Ising model on the stacked kagome lattice, with J₁, J₁′, J₂, J₃, J₄′ and J₄″

The infinite stacked kagome lattice consists of the integer points (x, y, z) with x and y not both even, with metric R² = x² + xy + y² + z². Each site has a spin σ = ±1, and H = Σ J σᵢσⱼ, counting each pair once, with couplings labelled by symmetry class.

class | R² | example | pairs per site
1 | 1 | (1,0,0) to (0,1,0), Δz = 0 | 2
1′ | 1 | (1,0,0) to (1,0,1), Δz = ±1 | 1
2 | 2 | (0,1,0) to (1,0,1) | 4
3 | 3 | (−1,0,0) to (0,1,0) | 2
4′ | 4 | (0,1,0) to (2,1,0), ends share 1 class-1 neighbour | 2
4″ | 4 | (1,0,0) to (1,0,2), Δz = ±2 | 1

Bound the ground-state energy per site, E₀, for (J₁, J₁′, J₂, J₃, J₄′, J₄″) = (8, 1, 1, −9, 5, 2), (3, 3, 2, 1, 2, −1), (8, −8, −3, 3, 1, 3) and (5, −5, −3, −4, 2, −1).

With spatial averages C = ⟨σᵢσⱼ⟩, the energy per site is E = 2J₁C₁ + J₁′C₁′ + 4J₂C₂ + 2J₃C₃ + 2J₄′C₄′ + J₄″C₄″. An inequality that holds in every state of a small cluster can be averaged over all the cluster's symmetry images. That makes it a linear constraint on these moments in any configuration, periodic or not. Below, a, b, c, … are the values on a cluster's sites, in order, and brackets give the classes of their pairs. Each step adds a constraint that the last optimum violates, and minimizes E again. The steps were picked from a wider search, with the final certificate known.

For (8, 1, 1, −9, 5, 2), E = 16C₁ + C₁′ + 4C₂ − 18C₃ + 10C₄′ + 2C₄″. Term by term, E ≥ −51 at the moments (C₁, C₁′, C₂, C₃, C₄′, C₄″) = (−1, −1, −1, 1, −1, −1).
On the straight row a (0,1,0), b (1,1,0), c (2,1,0) [ab, bc in class 1; ac in 4′], ⟨(a+b+c)²⟩ = 3 + 4C₁ + 2C₄′ ≥ 1, as the sum is odd, so L₁ = 1 + 2C₁ + C₄′ ≥ 0. It was −2 at the last optimum; now linear programming gives E ≥ −35 at (0, −1, −1, 1, −1, −1).
On the right triangle a (1,0,0), b (0,1,1), c (1,0,2) [ab, bc in 2; ac in 4″], (a+b+c)² ≥ 1 gives L₂ = 1 + 2C₂ + C₄″ ≥ 0. It was −2; now E ≥ −31 at (0, −1, −1, 1, −1, 1).
On (1,0,0), (0,1,0), (2,1,0) [ab in 1; ac in 3; bc in 4′], (b+c−a)² ≥ 1 gives L₃ = 1 − C₁ − C₃ + C₄′ ≥ 0. It was −1; now E ≥ −89/3 at (−1/3, −1, −1, 1, −1/3, 1).
On (0,1,0), (2,1,0), (1,1,1) [ac, bc in 2; ab in 4′], (a+b+c)² ≥ 1 gives L₄ = 1 + 2C₂ + C₄′ ≥ 0. It was −4/3, but (−1/3, −1, −1/3, 1, −1/3, −1/3) still reaches −89/3.
On (1,0,0), (1,0,1), (1,0,2) [ab, bc in 1′; ac in 4″], (a+b+c)² ≥ 1 gives L₅ = 1 + 2C₁′ + C₄″ ≥ 0. It was −4/3; now E ≥ −29 at (−1/3, −1/3, −1/3, 1, −1/3, −1/3).
On a (1,0,−1), b (1,0,0), c (0,1,0), d (1,1,0), e (1,0,1) [bc, bd, cd in 1; ab, be in 1′; ac, ad, ce, de in 2; ae in 4″], ⟨(a+b+c+d+e)²⟩ = 5 + 6C₁ + 4C₁′ + 8C₂ + 2C₄″ ≥ 1, so L₆ = 2 + 3C₁ + 2C₁′ + 4C₂ + C₄″ ≥ 0. It was −4/3; now E ≥ −86/3 at (−1/3, 0, 0, 1, −1/3, −1).
The certificate is E + 86/3 = (49/6)L₁ + L₂ + (11/6)L₃ + (1/2)L₆ + (97/6)(1 − C₃) + (1/2)(1 + C₄″), in which no term is negative. From above, a search of periodic cells suggests σ = −1 only where 4x − 4y + 3z ≡ 0, 1, 3, 5, 8, 10 mod 12 (36-site cell). Per cell 48 of 72, 18 of 36, 72 of 144, 0 of 72, 48 of 72 and 36 of 36 pairs are antiparallel, which matches the optimum, so E₀ = −86/3.
Relative to the ordering energy (a uniformly random configuration’s energy minus this one’s), 86/3, the gap went 78%, 22%, 8.1%, 3.5%, 3.5%, 1.2%, 0, and dropping one constraint reopens it to 57% (L₁), 2.3% (L₂), 4.7% (L₃) or 1.2% (L₆). For general couplings the multipliers are (4J₁ − 3J₁′ + 4J₄′)/6 on L₁, 2J₂ − J₁′ on L₂, (3J₁′ + 8J₄′ − 4J₁)/6 on L₃, J₁′/2 on L₆, (4J₁ − 3J₁′ − 12J₃ − 8J₄′)/6 on (1 − C₃) and (J₁′ − 4J₂ + 2J₄″)/2 on (1 + C₄″). Varying J₄′ alone, the proof holds for 29/8 ≤ J₄′ ≤ 137/8.

For (3, 3, 2, 1, 2, −1), E = 6C₁ + 3C₁′ + 8C₂ + 2C₃ + 4C₄′ − C₄″. With L₁ to L₆, E ≥ −76/7 at (−1/7, −1, −1/7, −1, −5/7, 1).
On (1,0,0), (0,1,0), (1,0,1) [ab in 1; ac in 1′; bc in 2], (a+b+c)² ≥ 1 gives L₇ = 1 + C₁ + C₁′ + C₂ ≥ 0. It was −2/7; now E ≥ −10 at (−1/3, −1/3, −1/3, −1, −1/3, 1).
On (1,−1,0), (−1,0,0), (0,1,0) [all pairs in class 3], (a+b+c)² ≥ 1 gives L₈ = 1 + 3C₃ ≥ 0. It was −2; now E ≥ −26/3 at (−1/3, −1/3, −1/3, −1/3, −1/3, 1).
On a (1,0,0), b (0,1,0), c (2,1,0), d (1,2,0), e (1,1,1) [ab, cd in 1; ae, be, ce, de in 2; ac, bd in 3; ad, bc in 4′], ⟨(a+b+c+d+e)²⟩ = 5 + 4C₁ + 8C₂ + 4C₃ + 4C₄′ ≥ 1, so L₉ = 1 + C₁ + 2C₂ + C₃ + C₄′ ≥ 0. It was −2/3; now E ≥ −8 at (0, −1, 0, 0, −1, 1).
The certificate is E + 8 = (1/2)L₁ + (1/2)L₃ + 3L₇ + (5/2)L₉ + (1/2)(1 + C₄′) + (1 − C₄″). Take σ = −1 only at (1,0,0), (3,0,0), (0,1,0), (1,1,0), (0,3,0), (3,3,0), (2,1,1), (3,1,1), (1,2,1), (3,2,1), (1,3,1), (2,3,1), with periods (0,0,2), (4,0,0), (0,4,0) (24-site cell). Per cell 24 of 48, 24 of 24, 48 of 96, 24 of 48, 48 of 48 and 0 of 24 pairs are antiparallel, which matches the optimum, so E₀ = −8.
Relative to the ordering energy, 8, the gap went 36%, 25%, 8.3%, 0, and dropping one constraint reopens it to 13% (L₁), 7.1% (L₇) or 8.3% (L₉). Dropping just L₃ costs nothing. For general couplings the multipliers are (2J₁ − J₁′ − 2J₃)/2 on L₁, (4J₂ − J₁′ − 4J₃)/2 on L₃, J₁′ on L₇, (4J₂ − J₁′)/2 on L₉, (3J₁′ + 6J₃ + 4J₄′ − 2J₁ − 8J₂)/2 on (1 + C₄′) and −J₄″ on (1 − C₄″). Varying J₃ alone, the proof holds for 5/6 ≤ J₃ ≤ 5/4.

For (8, −8, −3, 3, 1, 3), E = 16C₁ − 8C₁′ − 12C₂ + 6C₃ + 2C₄′ + 3C₄″. With L₁ to L₉, E ≥ −39 at (−1, 1, 1, −1/3, 1, −1).
On the sites of L₇, (a+b−c)² ≥ 1 gives L₁₀ = 1 + C₁ − C₁′ − C₂ ≥ 0. It was −2; now E ≥ −19 at (−5/7, 0, 2/7, −1/3, 3/7, −1).
On (1,0,0), (0,1,0), (1,1,0) [all pairs in class 1], (a+b+c)² ≥ 1 gives L₁₁ = 1 + 3C₁ ≥ 0. It was −8/7, but (−1/3, 0, 2/3, −1/3, −1/3, −1) still reaches −19.
On the sites of L₄, (a+b−c)² ≥ 1 gives L₁₂ = 1 − 2C₂ + C₄′ ≥ 0. It was −2/3; now E ≥ −53/3 at (−1/3, 1/3, 1/3, −1/3, −1/3, −1).
On the sites of L₅, (a−b+c)² ≥ 1 gives L₁₃ = 1 − 2C₁′ + C₄″ ≥ 0. It was −2/3, but (−1/3, 0, 2/3, −1/3, 1/3, −1) still reaches −53/3.
On (1,0,0), (−1,1,0), (0,1,1) [ac, bc in 2; ab in 3], (a+b−c)² ≥ 1 gives L₁₄ = 1 − 2C₂ + C₃ ≥ 0. It was −2/3; now E ≥ −47/3 at (−1/3, 1/3, 1/3, −1/3, −1/3, −1/3).
On a (1,0,0), b (0,1,0), c (1,1,0), d (1,0,1), e (0,1,1) [ab, ac, bc, de in 1; ad, be in 1′; ae, bd, cd, ce in 2], ⟨(a+b+c−d−e)²⟩ = 5 + 8C₁ − 4C₁′ − 8C₂ ≥ 1, so L₁₅ = 1 + 2C₁ − C₁′ − 2C₂ ≥ 0. It was −2/3; now E ≥ −13 at (−1/3, 0, 1/6, −1/3, −1/3, −1).
On a (1,0,0), b (0,1,0), c (1,1,0), d (2,1,0), e (1,2,0) [ab, ac, bc, cd, ce, de in 1; ad, be in 3; ae, bd in 4′], ⟨(a+b+c+d+e)²⟩ = 5 + 12C₁ + 4C₃ + 4C₄′ ≥ 1, so L₁₆ = 1 + 3C₁ + C₃ + C₄′ ≥ 0. It was −2/3; now E ≥ −12 at (−1/6, 0, 1/3, −1/3, −1/6, −1).
On a (1,0,−1), b (1,−1,0), c (1,0,0), d (0,1,0), e (1,0,1) [bc, cd in 1; ac, ce in 1′; ab, ad, be, de in 2; bd in 3; ae in 4″], ⟨(b+c+d−a−e)²⟩ = 5 + 4C₁ − 4C₁′ − 8C₂ + 2C₃ + 2C₄″ ≥ 1, so L₁₇ = 2 + 2C₁ − 2C₁′ − 4C₂ + C₃ + C₄″ ≥ 0. It was −1; now E ≥ −31/3 at (−1/3, 1/3, 0, −1/3, 1/3, −1/3).
The certificate is E + 31/3 = (2/3)L₈ + (2/3)L₁₁ + L₁₃ + 2L₁₅ + 2L₁₆ + 2L₁₇. Take σ = −1 only at (1,0,0), (0,1,0), (0,3,0), (1,0,1), (0,1,1), (0,3,1), (1,0,2), (1,1,2), (1,3,2), (1,0,3), (1,1,3), (1,3,3), with periods (2,0,0), (−2,4,0), (0,0,4) (24-site cell). Per cell 32 of 48, 8 of 24, 48 of 96, 32 of 48, 16 of 48 and 16 of 24 pairs are antiparallel, which matches the optimum, so E₀ = −31/3.
Relative to the ordering energy, 31/3, the gap went 277%, 84%, 84%, 71%, 71%, 52%, 26%, 16%, 0, and dropping one constraint reopens it to 13% (L₈), 2.9% (L₁₁), 13% (L₁₃), 6.5% (L₁₅), 13% (L₁₆) or 16% (L₁₇). As C₄′ = 1/3 − (1/3)L₈ − L₁₁ + L₁₆, any configuration within ε of E₀ has 1/3 − (3/2)ε ≤ C₄′ ≤ 1/3 + (1/2)ε.

For (5, −5, −3, −4, 2, −1), E = 10C₁ − 5C₁′ − 12C₂ − 8C₃ + 4C₄′ − C₄″. With L₁ to L₁₇, E ≥ −16 at (−1/3, −1/3, 1/3, 1, −1/3, 1).
The certificate is E + 16 = L₁ + 2L₃ + L₁₂ + 5L₁₅ + 6(1 − C₃) + (1 − C₄″). Take σ = +1 only where 2x − 2y + 3z ≡ 0, 1 mod 6 (18-site cell). Per cell 24 of 36, 12 of 18, 24 of 72, 0 of 36, 24 of 36 and 0 of 18 pairs are antiparallel, which matches the optimum, so E₀ = −16.
Relative to the ordering energy, 16, dropping one constraint reopens the gap to 13% (L₃), 4.2% (L₁₂) or 21% (L₁₅). Dropping just L₁ costs nothing. The simpler choice of σ = −1 only where x − y ≡ 0 mod 3 (9-site cell) has moments (−1/3, 1, −1/3, 1, −1/3, 1), so the certificate's nonzero term is L₁₂ = 4/3, and it lies 4/3 above the lower bound.

The searches whose results were kept took 0.07 s, with candidate clusters and inequalities already listed.